Quantum Max Cut on a graph with 11 vertices and 17 edges

On 11 qubits, hᵢⱼ = (1 − SWAPᵢⱼ)/2 projects on a singlet. Bound the top eigenvalue λ of Σ hᵢⱼ over the 17 edges 1–2, 1–6, 2–3, 2–9, 3–4, 3–8, 3–9, 3–10, 4–5, 4–9, 5–6, 6–7, 6–11, 7–8, 8–9, 9–10, 10–11.

Bounds are rounded outwards (lower ones down, upper ones up). Percentages come from the printed bounds, and the share of λ that the matching achieves is rounded down.

Any state's score bounds λ from below. A maximum cut, {1,3,5,7,9,11} | {2,4,6,8,10}, misses 3–9, and scores 16/2 as a product state. Singlets on the matching 2–9, 3–10, 4–5, 6–11, 7–8 leave 1/4 on the other edges, and score 5 + 12/4 = 8.

From above, a star of d edges has Σh ≤ (d+1)/2, so the positive parts of 2⟨h⟩ − 1 form a fractional matching. Its dual, yᵢ + yⱼ ≥ 1 with y = 1/2 on every vertex, gives λ ≤ (17 + 5.5)/2 = 11.25.

Squares of Hermitian operators are nonnegative, and expand by h² = h and {hᵢⱼ, hᵢₖ} = (hᵢⱼ + hᵢₖ − hⱼₖ)/2. Images are under the 48 symmetries generated by (7 11)(8 10), (4 8)(5 7), (3 9) and (1 5)(2 4).
  (2 − (h₁,₂ + h₂,₃ + h₂,₉))² = 4 − 2(h₁,₂ + h₂,₃ + h₂,₉) − 0.5(h₁,₃ + h₁,₉ + h₃,₉), weight 5, 4 images
  (5 − 2(h₁,₆ + h₅,₆ + h₆,₇ + h₆,₁₁))² = 25 − 10(h₁,₆ + h₅,₆ + h₆,₇ + h₆,₁₁) − 2(h₁,₅ + h₁,₇ + h₁,₁₁ + h₅,₇ + h₅,₁₁ + h₇,₁₁), weight 1
The weighted sum is ≥ 0, with constant 4×5×4 + 25 = 105. Dropping non-edges, each coefficient of −h should reach 10:
  1–2, 4–5, 7–8, 10–11: 5×2 = 10
  1–6, 5–6, 6–7, 6–11: 10
  8 edges like 2–3: 5×2 = 10
  3–9: 4×5×0.5 = 10
So λ ≤ 105/10 = 10.5.

Diagonalization certifies 10.03804 ≤ λ ≤ 10.03805. Measured from the lower end, the stars are 12% off and these squares 4.6%. At level k of a hierarchy, a semidefinite program finds the best sum of squares of degree-k polynomials in Paulis or swaps:
  Pauli level 1 (10 moments): λ ≤ 15.5001, 54% off
  swap level 1 (72 moments): λ ≤ 10.1597, 1.2% off
  Pauli level 2 (72 moments, 0.2 s): λ ≤ 10.0731, 0.35% off
  swap level 1 plus products of two edges (166 moments, 0.4 s): λ ≤ 10.03845, 0.0041% off

Uncertified ⟨h⟩ at swap level 1 (in brackets, the top eigenstate), for one edge of each symmetry class: 0.73 (0.72) on 1–2, 0.61 (0.60) on 1–6, 0.60 (0.59) on 2–3, 0.001 (0.00) on 3–9.

Total spin 11/2 scores 0. For each lower total spin S, the top eigenvalue, and its bound from swap level 1 with ⟨hS²⟩ = S(S+1)⟨h⟩ imposed:
  S = 9/2, irrep [10,1], dimension 11 − 1 = 10: x/2 ≈ 3.259, where x³ − 13x² + 49x − 44 = 0; bound 3.267
  S = 7/2, irrep [9,2], dimension 55 − 11 = 44: 5.934; bound 6.041
  S = 5/2, irrep [8,3], dimension 165 − 55 = 110: 8.074; bound 8.218
  S = 3/2, irrep [7,4], dimension 330 − 165 = 165: 9.246; bound 9.465
  S = 1/2, irrep [6,5], dimension 462 − 330 = 132: 10.038; bound 10.157
Only S = 1/2 has a bound reaching λ.

By the printed squares alone, the matching achieves 8/10.5 ≥ 76.1% of λ.